Frustrating spins 1/2 on a 13-site fragment of the face-centred cubic lattice

All 13 sites have spin s = 1/2. H = Σ J Sᵢ·Sⱼ over 24 bonds:
J = 1 on 1–3, 2–4, 3–5, 3–7, 3–9, 4–6, 4–8, 4–10, 5–11, 5–12, 6–12, 6–13, 9–11, 9–12, 10–12, 10–13
J = x on 1–5, 2–6, 3–11, 4–13, 5–9, 6–10, 7–9, 8–10
As x rises from 0, bound the first point x* at which the ground state's total spin changes.

Bounds are rounded outwards (lower ones down, upper ones up), and the intercepts and slopes of the states' lines are rounded up. Percentages come from the printed bounds.

Write H = A + xB. For x ≤ 0, Lieb–Mattis applies to the sublattices {1,2,5…10} and {3,4,11,12,13}, of spins 8×1/2 = 4 and 5×1/2 = 5/2, so S = 3/2. Let E be the lowest energy with S = 3/2, and F that of the other 6 sectors. Certified diagonalization (0.2 s) gives, at x = 0:
S | multiplets | energy ≥ | slope ⟨B⟩ ≤
1/2 | 429 | −5.941 | 1.476
3/2 | 572 | −6.082 | 1.673
5/2 | 429 | −5.212 | 1.527
7/2 | 208 | −3.887 | 1.491
9/2 | 65 | −1.827 | 1.650
The 2 sectors left out have energy ≥ 0.861.

Split B into solvable pieces, with S(…) summing spins:
  0.5 S₅·S(1,9) ≥ −0.5×(1/2)×(1 + 1) = −0.5; likewise S₆·S(2,10), S₉·S(5,7) and S₁₀·S(6,8)
  0.5 S₁·S₅ ≥ −0.5×(1/2)×(1/2 + 1) = −0.375; likewise S₂·S₆, S₇·S₉ and S₈·S₁₀
  S₃·S₁₁ ≥ −(1/2)×(1/2 + 1) = −0.75; likewise S₄·S₁₃
Pairs in several pieces get their full J: 2×0.5 = 1 on 1–5, 5–9 (and pairs equivalent by symmetry). So B ≥ −4×0.5 − 4×0.375 − 2×0.75 = −5. By Weyl, F ≥ −5.941 − 5x while E's state at x = 0 gives E ≤ −6.081 + 1.673x, so x* ≥ 0.14/6.673 ≥ 0.0209.

E and F are concave, so they lie above their chords and below their states' lines ⟨A⟩ + x⟨B⟩. The spin holds while one of E's lines is under F's chords, and has changed once one of F's lines is under E's chords. A coarse scan first finds the spin changed at x = 1, so start there.
x = 1: E ≥ −5.219 with line −2.902 − 2.316x, and F ≥ −5.964 (S = 1/2) with line −3.326 − 2.637x.
  −6.081 + 1.673x minus F's chord is −0.14 at 0 and 1.556 at 1, so x* ≥ 1×0.14/1.696 ≥ 0.082.
  −3.326 − 2.637x minus E's chord is 2.756 at 0 and −0.744 at 1, so x* ≤ 1×2.756/3.5 ≤ 0.79.
x = 0.5: E ≥ −5.351 with line −5.916 + 1.134x, and F ≥ −5.339 (S = 1/2) with line −5.743 + 0.811x.
  −6.081 + 1.673x minus F's chord is −0.14 at 0 and 0.0945 at 0.5, so x* ≥ 0.5×0.14/0.2345 ≥ 0.29.
  −3.326 − 2.637x minus E's chord is 0.7065 at 0.5 and −0.744 at 1, so x* ≤ 0.5 + 0.5×0.7065/1.4505 ≤ 0.75.
x = 0.4: E ≥ −5.473 with line −5.995 + 1.309x, and F ≥ −5.431 (S = 1/2) with line −5.835 + 1.013x.
  [0, 0.4] is safe: at worst, at 0.4, −5.471 < −5.431.
  [0.4, 0.5] is safe: at worst, at 0.5, −5.349 < −5.339.
  −5.916 + 1.134x minus F's chord is −0.01 at 0.5 and 1.182 at 1, so x* ≥ 0.5 + 0.5×0.01/1.192 ≥ 0.50.
x = 0.6: E ≥ −5.248 with line −5.786 + 0.898x, and F ≥ −5.345 (S = 1/2) with line −5.044 − 0.5x.
  −5.916 + 1.134x minus F's chord is −0.01 at 0.5 and 0.1094 at 0.6, so x* ≥ 0.5 + 0.1×0.01/0.1194 ≥ 0.508.
  −5.044 − 0.5x minus E's chord is 0.057 at 0.5 and −0.096 at 0.6, so x* ≤ 0.5 + 0.1×0.057/0.153 ≤ 0.538.
x = 0.52: E ≥ −5.3278 with line −5.8952 + 1.0913x, and F ≥ −5.3228 (S = 1/2) with line −5.7198 + 0.7638x.
  [0.5, 0.52] is safe: at worst, at 0.52, −5.327 < −5.323.
  −5.8952 + 1.0913x minus F's chord is −0.004924 at 0.52 and 0.10458 at 0.6, so x* ≥ 0.52 + 0.08×0.004924/0.109504 ≥ 0.523.
  −5.044 − 0.5x minus E's chord is 0.0238 at 0.52 and −0.096 at 0.6, so x* ≤ 0.52 + 0.08×0.0238/0.1198 ≤ 0.536.
x = 0.54: E ≥ −5.3064 with line −5.8717 + 1.047x, and F ≥ −5.3219 (S = 1/2) with line −5.1854 − 0.2525x.
  −5.8952 + 1.0913x minus F's chord is −0.004924 at 0.52 and 0.016002 at 0.54, so x* ≥ 0.52 + 0.02×0.004924/0.020926 ≥ 0.5247.
  −5.1854 − 0.2525x minus E's chord is 0.0111 at 0.52 and −0.01535 at 0.54, so x* ≤ 0.52 + 0.02×0.0111/0.02645 ≤ 0.5284.
x = 0.527: E ≥ −5.3202 with line −5.8872 + 1.0761x, and F ≥ −5.3189 (S = 1/2) with line −5.2118 − 0.203x.
  [0.52, 0.527] is safe: at worst, at 0.527, −5.320 < −5.319.
  −5.8872 + 1.0761x minus F's chord is −0.0011953 at 0.527 and 0.015794 at 0.54, so x* ≥ 0.527 + 0.013×0.0011953/0.0169893 ≥ 0.5279.
  −5.2118 − 0.203x minus E's chord is 0.001419 at 0.527 and −0.01502 at 0.54, so x* ≤ 0.527 + 0.013×0.001419/0.016439 ≤ 0.5282.

So 0.5279 ≤ x* ≤ 0.5282. The width is 0.057% of the lower end, and Weyl's bound reached 4.0% of that end. To first order in x, S = 1/2 would cross at (−5.941 + 6.082)/(1.673 − 1.476) ≈ 0.716. Classical spins start to cant near 0.423. Further diagonalization finds a ground state with S = 1/2 at x = 0.53, 1, 1.5, 2, 3, 5 and 10.